22 + 4 unequal charges on the sphere S² with the Riesz repulsion 1/r²

26 classical particles lie on the unit sphere in ℝ³: 22 of kind A with charge q = 1 and 4 of kind B with charge q = 3. A pair at chord distance r has the energy qq′ times 1/r². Enclose the lowest total energy E₀.

Bounds are rounded outwards (lower ones down, upper ones up). Unless stated otherwise, gaps come from the printed bounds, and shares of the gap are rounded so that they add up.

With t = x·y = 1 − r²/2, two unit charges have f(t) = 1/(2 − 2t). The zonal polynomials of S² are P₁ = t, P₂ = (3t² − 1)/2, P₃ = (5t³ − 3t)/2, P₄ = (35t⁴ − 30t² + 3)/8, … By the addition theorem, Σ_ij z_i z_j P_k(t_ij) ≥ 0 for any weights z.

First take z = q. Then any h = Σ c_k P_k ≤ f with c₁, c₂, … ≥ 0 gives E₀ ≥ [1156c₀ − 58h(1)]/2, as Σq = 34 and Σq² = 58. That is the Delsarte–Yudin problem for M = 578/29 ≈ 19.931 equal particles. If their low multipoles vanished, a particle's partners would have Σ t^j = M⟨t^j⟩ − 1, with the uniform average ⟨t^j⟩, that is −1, 5.6437, −1, 2.9862, −1, 1.8473, … The best h of degree m touches f at the nodes t of their Gauss or Radau rule, with weights w, and proves 29 Σ w f. The table uses the unrounded t and w.
m | t (w) | f(t) | lower bound
1 | −0.053 (18.93) | 0.4749 | 260
2 | −1 (4.69), 0.259 (14.24) | 0.2500, 0.6747 | 312.6
3 | −0.606 (9.29), 0.481 (9.64) | 0.3113, 0.9629 | 353.0
4 | −1 (2.03), −0.348 (9.42), 0.575 (7.48) | 0.2500, 0.3710, 1.177 | 371.5
5 | −0.801 (4.9), −0.108 (8.05), 0.635 (5.98) | 0.2776, 0.4513, 1.368 | 382.0
6 | −1 (0.99), −0.656 (5.41), −0.002 (7.09), 0.654 (5.44) | 0.2500, 0.3020, 0.4991, 1.444 | 384.8

A single h touches f at the same t for all pairs, whatever their charges. Instead give pairs of the kinds a and b their own h_ab = c_ab + Σ G_k[a, b] P_k ≤ f. If the matrices G_k are positive semidefinite, each multipole term T_k = ½ Σ_ij q_i q_j G_k[a_i, a_j] P_k(t_ij) is nonnegative, and E is a constant plus Σ_pairs qq′(f − h_ab) + Σ T_k. A certificate of degree 4, checked in interval arithmetic, is
h_AA = 0.8289 + 1.184 P₁ + 0.962 P₂ + 0.63 P₃ + 0.273 P₄
h_AB = 0.7969 + 1.025 P₁ + 0.747 P₂ + 0.407 P₃ + 0.138 P₄
h_BB = 0.7529 + 0.888 P₁ + 0.581 P₂ + 0.266 P₃ + 0.07 P₄
The G_k pass an exact positivity test, with determinants 0.00077, 0.00091, 0.0019, 6.6×10⁻⁵. The constant is qq′c_ab for each pair, less ½q² Σ_k G_k[a, a] for each particle:
E₀ ≥ 231 × 0.8289 + 264 × 0.7969 + 54 × 0.7529 − 11 × 3.049 − 18 × 1.805 = 376.4851.

Semidefinite programs give the best certificates. The middle columns are the dual optimum's nearest shell with at least 0.05 partners, as t (partners), and are uncertified.
degree | A around A | A around B | B around B | lower bound | seconds
1 | −0.011 (21) | −0.072 (22) | −0.136 (3) | 261 | 0.09
2 | 0.315 (15.21) | 0.231 (17.87) | 0.137 (1.76) | 313.8 | 0.1
4 | 0.651 (8.31) | 0.532 (8.51) | 0.385 (1.56) | 376.8 | 0.2
6 | 0.757 (5) | 0.602 (7.67) | 0.378 (0.75) | 396.79 | 0.3
9 | 0.772 (4.14) | 0.651 (6.77) | −0.056 (1.41) | 401.041 | 0.5
15 | 0.774 (4.08) | 0.65 (6.78) | −0.041 (1.34) | 401.148 | 0.8
24 | 0.774 (4.08) | 0.651 (6.77) | −0.042 (1.34) | 401.152 | 1.3

The best of 800 numerical descents (point group D2d) has its nearest pairs in these ranges (up to four in a row).
pairs | t (partners) | energy of all such pairs
A around A | 0.8 to 0.77 (3.64), 0.66 (0.36), 0.51 (0.36), 0.32 to 0.22 (5.09) | 186.2410
A around B | 0.67 to 0.6 (7), 0.2 to 0.13 (5), −0.2 (1), −0.33 (2) | 193.6574
B around B | −0.04 (2), −0.92 (1) | 22.0100
So 401.152 ≤ E₀ ≤ 401.909. Relative to the upper bound, the gap is 4.3% with a single h of degree 6, and with matrices 35% at degree 1, 22% at 2, 6.2% at 4, 1.3% at 6, 0.22% at 9, 0.19% at 15 and 0.19% at 24.

From unrounded values, the last gap comes from f − h on AA pairs (31%), T₇ (17%), T₉ (12%), f − h on AB pairs (9%) and other terms, each no larger (31% in all). In the degree-24 certificate, the top eigenvectors of G₁, G₂, …, times the charges, weight a B 2.38, 2.07, 1.71, 1.3, 0.83, 0.29, −0.35, −1.23 times as much as an A, against the charge ratio 3.